Positive operators on two qubits: is AB + BA ≥ 0?

X, Y, Z are Pauli matrices, and a string is a product of them. Show that A and B are nonnegative, and decide whether AB + BA ≥ 0, as it would be for numbers.
  (a) A = 3 + X₂ − Z₁X₂ − Y₁Y₂; B = 8 + 4Z₁Z₂ − 3Y₁Y₂
  (b) A = 5 + 3X₂ + Z₁X₂ + 2Y₁Y₂; B = 5 − 2Z₁Z₂ + 3Y₁Y₂
  (c) A = 5 + 3X₂ + Z₁X₂ − 2Y₁Y₂; B = 8 − 4Z₁Z₂ + 3Y₁Y₂
  (d) A = 7 − 4X₂ − 2Z₁X₂ − Y₁Y₂; B = 5 − Z₁Z₂ − 4Y₁Y₂

Bounds are rounded outwards (lower ones down, upper ones up).

(a) A sum Σ aP of mutually anticommuting strings squares to Σ a², so it is at least −√(Σ a²). Splitting the terms into such groups,
  X₂ − Y₁Y₂ ≥ −√(1 + 1) = −√2
  −Z₁X₂ ≥ −1
and A ≥ 2 − √2 ≥ 0.58. Likewise
  4Z₁Z₂ − 3Y₁Y₂ ≥ −7 (term by term)
and B ≥ 1. If A and B commuted, that would settle it. But AB − BA = −8iZ₁Y₂ − 6iY₁Z₂ + 8iY₂.

Anticommuting pairs drop out of the symmetric product: AB + BA = 54 + 16X₂ + 6X₁Z₂ − 16Z₁X₂ + 8X₁X₂ − 34Y₁Y₂ + 24Z₁Z₂. The question is whether M = AB + BA = 54 + 2H is nonnegative, where H = 8X₂ + 3X₁Z₂ − 8Z₁X₂ + 4X₁X₂ − 17Y₁Y₂ + 12Z₁Z₂.

Take the state (unnormalized, with Z = 1 on ↑):
  |↑↑⟩ + 5|↑↓⟩ + 7|↓↑⟩ − 3|↓↓⟩ on sites 1 and 2, with ⟨X₂⟩ = −8/21, ⟨X₁X₂⟩ = 16/21, ⟨X₁Z₂⟩ = 11/21, ⟨Y₁Y₂⟩ = 19/21, ⟨Z₁X₂⟩ = 13/21, ⟨Z₁Z₂⟩ = −16/21
This gives ⟨H⟩ = 8·(−8/21) + 3·(11/21) − 8·(13/21) + 4·(16/21) − 17·(19/21) + 12·(−16/21) = −586/21 ≤ −27.9047. Then ⟨M⟩ = 54 + 2·(−586/21) = −38/21 ≤ −1.8095, so the inequality is false. M's least eigenvalue (uncertified) is about −1.822.

(b) Grouping the terms,
  3X₂ + 2Y₁Y₂ ≥ −√(9 + 4) = −√13
  Z₁X₂ ≥ −1
and A ≥ 4 − √13 ≥ 0.39. Likewise
  −2Z₁Z₂ + 3Y₁Y₂ ≥ −5 (term by term)
and B ≥ 0. But AB − BA = 12iZ₁Y₂ + 18iY₁Z₂ + 4iY₂.

Now AB + BA = 62 + 30X₂ + 6X₁Z₂ + 10Z₁X₂ + 8X₁X₂ + 50Y₁Y₂ − 20Z₁Z₂. The question is whether M = AB + BA = 62 + 2H is nonnegative, where H = 15X₂ + 3X₁Z₂ + 5Z₁X₂ + 4X₁X₂ + 25Y₁Y₂ − 10Z₁Z₂.

Take the state:
  5|↑↑⟩ − 2|↑↓⟩ + 4|↓↓⟩ on sites 1 and 2, with ⟨X₂⟩ = ⟨Z₁X₂⟩ = −4/9, ⟨X₁X₂⟩ = 8/9, ⟨X₁Z₂⟩ = 16/45, ⟨Y₁Y₂⟩ = −8/9, ⟨Z₁Z₂⟩ = 37/45
This gives ⟨H⟩ = 15·(−4/9) + 3·(16/45) + 5·(−4/9) + 4·(8/9) + 25·(−8/9) − 10·(37/45) = −1562/45 ≤ −34.7111. Then ⟨M⟩ = 62 + 2·(−1562/45) = −334/45 ≤ −7.4222, so the inequality is false. M's least eigenvalue is about −7.433.

(c) Grouping the terms,
  3X₂ − 2Y₁Y₂ ≥ −√(9 + 4) = −√13
  Z₁X₂ ≥ −1
and A ≥ 4 − √13 ≥ 0.39. Likewise
  −4Z₁Z₂ + 3Y₁Y₂ ≥ −7 (term by term)
and B ≥ 1. But AB − BA = 24iZ₁Y₂ + 18iY₁Z₂ + 8iY₂.

Now AB + BA = 68 + 48X₂ + 6X₁Z₂ + 16Z₁X₂ − 16X₁X₂ − 2Y₁Y₂ − 40Z₁Z₂. The question is whether M = AB + BA = 68 + 2H is nonnegative, where H = 24X₂ + 3X₁Z₂ + 8Z₁X₂ − 8X₁X₂ − Y₁Y₂ − 20Z₁Z₂.

Take the state:
  4|↑↑⟩ − 2|↑↓⟩ − |↓↑⟩ + 2|↓↓⟩ on sites 1 and 2, with ⟨X₂⟩ = −4/5, ⟨X₁X₂⟩ = 4/5, ⟨X₁Z₂⟩ = 0, ⟨Y₁Y₂⟩ = ⟨Z₁X₂⟩ = −12/25, ⟨Z₁Z₂⟩ = 3/5
This gives ⟨H⟩ = 24·(−4/5) + 8·(−12/25) − 8·(4/5) + 12/25 − 20·(3/5) = −40.96. Then ⟨M⟩ = 68 + 2·(−40.96) = −13.92, so the inequality is false. M's least eigenvalue is about −14.105.

(d) Grouping the terms,
  −4X₂ − Y₁Y₂ ≥ −√(16 + 1) = −√17
  −2Z₁X₂ ≥ −2
and A ≥ 5 − √17 ≥ 0.87. Likewise
  −Z₁Z₂ − 4Y₁Y₂ ≥ −5 (term by term)
and B ≥ 0. But AB − BA = −8iZ₁Y₂ + 32iY₁Z₂ − 4iY₂.

Now AB + BA = 78 − 40X₂ + 16X₁Z₂ − 20Z₁X₂ − 2X₁X₂ − 66Y₁Y₂ − 14Z₁Z₂. The question is whether M = AB + BA = 78 + 2H is nonnegative, where H = −20X₂ + 8X₁Z₂ − 10Z₁X₂ − X₁X₂ − 33Y₁Y₂ − 7Z₁Z₂.

Take the state:
  4|↑↑⟩ + 2|↑↓⟩ − 3|↓↓⟩ on sites 1 and 2, with ⟨X₂⟩ = ⟨Z₁X₂⟩ = 16/29, ⟨X₁X₂⟩ = −24/29, ⟨X₁Z₂⟩ = 12/29, ⟨Y₁Y₂⟩ = 24/29, ⟨Z₁Z₂⟩ = 21/29
This gives ⟨H⟩ = −20·(16/29) + 8·(12/29) − 10·(16/29) + 24/29 − 33·(24/29) − 7·(21/29) = −1299/29 ≤ −44.7931. Then ⟨M⟩ = 78 + 2·(−1299/29) = −336/29 ≤ −11.5862, so the inequality is false. M's least eigenvalue is about −11.668.